H₂⁺ in a hard spheroid

Let r₁ and r₂ be the distances from z = −1 and z = 1 on the axis. An electron is kept to r₁ + r₂ < 3, with ψ = 0 on the boundary and H = −½∇² − 1/r₁ − 1/r₂, in atomic units. Enclose E, the lowest level with L_z = 1, in the 3D continuum.

Bounds are rounded outwards (lower ones down, upper ones up), as are the least and greatest ratios before they are added. Gaps come from the printed numbers.

Removing the wall and merging the charges gives E ≥ −1/2.

With ξ, η = (r₁ ± r₂)/2 and ψ = (x + iy) f(ξ)g(η), 2r₁r₂(H − ε)ψ/ψ = α(ξ) + β(η), where
  αf = (1 − ξ²)f″ − 4ξf′ − (2εξ² + 4ξ)f,
  βg = (η² − 1)g″ + 4ηg′ + 2εη²g.
For positive f and g that vanish at the wall, min α + min β ≥ 0 proves E ≥ ε, and max α + max β ≤ 0 proves E ≤ ε, since (H − ε)ψ/ψ then has one sign (Barta). Put ξ = 1 + ½t in f and η = 1 − 2t in g, with derivatives in t from now on. When a quotient's numerator and denominator are expanded in t^j(1 − t)^(n − j), it is a weighted mean of the ratios of their coefficients.

At ε = 5:
  αf = −(4t + t²)f″ − (8 + 4t)f′ − (14 + 12t + 2.5t²)f, and a finite α needs f″(1) = −(12/5)f′(1),
  f = (1 − t)(12 − 8t + t²) = 12 − 20t + 9t² − t³,
  α = (−8 − 8t + 34t² + 8t³ − 2.5t⁴)/(12 − 8t + t²),
  with ratios −8/12 ≈ −0.667, −40/40 ≈ −1.000, −38/49 ≈ −0.776, 20/26 ≈ 0.769, 23.5/5 ≈ 4.700.
  βg = −(t − t²)g″ − (2 − 4t)g′ + (10 − 40t + 40t²)g,
  g = 1 + 4t + 2t² − 9t³ − 3t⁴ + 9t⁵ − 3t⁶,
  β = (2 + 4t + 28t² − 112t³ + 56t⁴ + 336t⁵ − 672t⁶ + 480t⁷ − 120t⁸)/(1 + 4t + 2t² − 9t³ − 3t⁴ + 9t⁵ − 3t⁶),
  with ratios 2/1 ≈ 2.000, 20/12 ≈ 1.667, 112/58 ≈ 1.931, 252/143 ≈ 1.762, 196/192 ≈ 1.021, 252/143 ≈ 1.762, 112/58 ≈ 1.931, 20/12 ≈ 1.667, 2/1 ≈ 2.000.
Since −1.00 + 1.02 > 0, E ≥ 5.

At ε = 6:
  αf = −(4t + t²)f″ − (8 + 4t)f′ − (16 + 14t + 3t²)f,
  f = (1 − t)(12 − 7t − t² + t³) = 12 − 19t + 6t² + 2t³ − t⁴,
  α = (−40 + 28t + 6t² − 9t³ − 11t⁴ − 3t⁵)/(12 − 7t − t² + t³),
  with ratios −40/12 ≈ −3.333, −172/53 ≈ −3.245, −282/91 ≈ −3.099, −223/76 ≈ −2.934, −99/31 ≈ −3.194, −29/5 ≈ −5.800.
  βg = −(t − t²)g″ − (2 − 4t)g′ + (12 − 48t + 48t²)g,
  g = 1 + 5t + 4t² − 13t³ − 6t⁴ + 15t⁵ − 5t⁶,
  β = (2 + 8t + 52t² − 222t³ + 126t⁴ + 654t⁵ − 1338t⁶ + 960t⁷ − 240t⁸)/(1 + 5t + 4t² − 13t³ − 6t⁴ + 15t⁵ − 5t⁶),
  with ratios 2/1 ≈ 2.000, 24/13 ≈ 1.846, 164/67 ≈ 2.448, 370/172 ≈ 2.151, 216/234 ≈ 0.923, 370/172 ≈ 2.151, 164/67 ≈ 2.448, 24/13 ≈ 1.846, 2/1 ≈ 2.000.
Since −2.93 + 2.45 < 0, E ≤ 6.

Polynomials fitted to flatten α and β do better, and are checked exactly. Numerical solutions guide the fits and each ε. The ranges are taken at ε ≈ E, and gaps are relative to the rise 5.97 above the free level for charge 2.
degree | range of α | range of β | lower | upper | relative gap | seconds
2 | 11 | 2.5 | 4.2 | 10.3 | 1.0 | 0.2
3 | 1.1 | 2.5 | 4.8 | 7.7 | 0.49 | 0.2
4 | 0.20 | 0.24 | 5.38 | 5.59 | 0.035 | 0.2
6 | 8.7e-4 | 0.012 | 5.4684 | 5.4738 | 9.0e-4 | 0.1
8 | 2.4e-6 | 3.7e-4 | 5.47094 | 5.47110 | 2.7e-5 | 0.2
11 | 3.1e-11 | 7.8e-6 | 5.4710170 | 5.4710202 | 5.4e-7 | 0.2
15 | 3.4e-14 | 1.3e-9 | 5.47101861921 | 5.47101861976 | 9.2e-11 | 0.3
α and β approach the separation constants −1.771 and 1.771 (uncertified).

Scaling the wall and both foci together:
focus's z | lower | upper
0.7 | 12.31106 | 12.31107
0.9 | 6.98568 | 6.98569
1 | 5.47101 | 5.47102
1.4 | 2.40753 | 2.40754